Two unequal rooms joined by two doors

The hard box 0 < x < 20, 0 < y < 12 has a thin hard wall at x = 14, open for 0 < y < 3 and 4 < y < 11. Bound the lowest levels of the continuum −∇².

Bounds, including those on the lowest level's shift, are rounded outwards (lower ones down, upper ones up). Gaps, percentages and the shift come from the printed numbers.

Without the wall, the first levels are 17π²/1800 = 0.09321 and 61π²/3600 = 0.1672. With the doors shut, the first is 85π²/7056 = 0.1189. At energy E, the mode sin qy with q = mπ/12 has κ = √(q² − E), and with unit value at the wall and zero at both ends, its slope drops there by D = κ(coth 14κ + coth 6κ).

Weinstein's method lowers the levels by relaxing ψ = 0 on the wall to the single condition ∫gψ dy = 0. Take g = 7 on (3, 3.25), 4 on (3.25, 3.75), 12 on (3.75, 4), 7 on (11, 11.25) and 1 on (11.25, 12), so that G = ∫g sin qy dy = [7 cos(3q) − 3 cos(13q/4) + 8 cos(15q/4) − 12 cos(4q) + 7 cos(11q) − 6 cos(45q/4) − cos(12q)]/q. At E = 0.105:

m | κ | D | G | G²/D ≤
1 | 0.190948i | −0.2910 | 5.880 | −118.8
2 | 0.41129 | 0.8285 | 5.441 | 35.8
3 | 0.7154 | 1.431 | 3.485 | 8.5
4 | 0.9958 | 1.992 | −5.254 | 13.9
5 | 1.2683 | 2.537 | −4.233 | 7.1
6 | 1.537 | 3.074 | −5.763 | 10.9
7 | 1.8037 | 3.607 | 3.679 | 3.8
8 | 2.069 | 4.138 | 2.818 | 2.0
9 | 2.334 | 4.668 | 6.151 | 8.2
10 | 2.598 | 5.196 | −1.654 | 0.6

The later terms add at most 13.4, for a total of at most −14.6. A negative total means that the constraint removes the one level below E, so λ₁ ≥ 0.105. From above, let ψ solve −∇²ψ = Eψ in each room. Across the doors it is piecewise linear, with 0 at the ends and 1 at 1.5, 1 at 2.5, 3 at 4.5, 6 at 7.5 and 2 at 10.5. Its transform is F = [2/3 sin(3q/2) + 2 sin(5q/2) − 2 sin(3q) − 6 sin(4q) + 5 sin(9q/2) + 7/3 sin(15q/2) + 8/3 sin(21q/2) − 4 sin(11q)]/q². At E = 0.108:

m | κ | D | F | F²D ≤
1 | 0.198648i | −0.4478 | 23.674 | −250.9
2 | 0.4076 | 0.8214 | −10.187 | 85.3
3 | 0.7133 | 1.427 | −3.439 | 16.9
4 | 0.9943 | 1.989 | 4.554 | 41.3
5 | 1.267 | 2.534 | 1.610 | 6.6
6 | 1.536 | 3.072 | 2.050 | 13.0
7 | 1.803 | 3.606 | −0.470 | 0.8
8 | 2.0685 | 4.137 | −0.790 | 2.6
9 | 2.333 | 4.666 | −2.352 | 25.9
10 | 2.5973 | 5.195 | 0.765 | 3.1

The later terms add at most 23.5, for a total of at most −31.9. This has the sign of ∫|∇ψ|² − Eψ², so λ₁ ≤ 0.108. With several functions of each kind the sums become matrices, whose negative eigenvalues count the levels. The first row below starts afresh, with a constant g on each piece of wall and a single hat function in each door, and later rows subdivide these, most finely near the wall's tips.

functions g, ψ | λ₁ | λ₂ | λ₃ | λ₄ | λ₁'s gap/shift | time
2, 2 | 0.1054 to 0.1099 | 0.190 to 0.207 | 0.2917 to 0.2938 | 0.3185 to 0.3238 | 35% | 0.1 s
7, 8 | 0.10595 to 0.10684 | 0.1925 to 0.1956 | 0.2920 to 0.2925 | 0.3189 to 0.3202 | 7.0% | 0.1 s
14, 18 | 0.10612 to 0.10631 | 0.1930 to 0.1937 | 0.2921 to 0.2922 | 0.3190 to 0.3194 | 1.5% | 0.2 s
31, 38 | 0.106183 to 0.106202 | 0.1932 to 0.1934 | 0.2921 to 0.2922 | 0.3191 to 0.3192 | 0.15% | 0.4 s

The shift of λ₁ from the shut room is 0.01269 to 0.01272, and the table divides by the first. That is 49% of what removing the wall would give, with 83% of it open.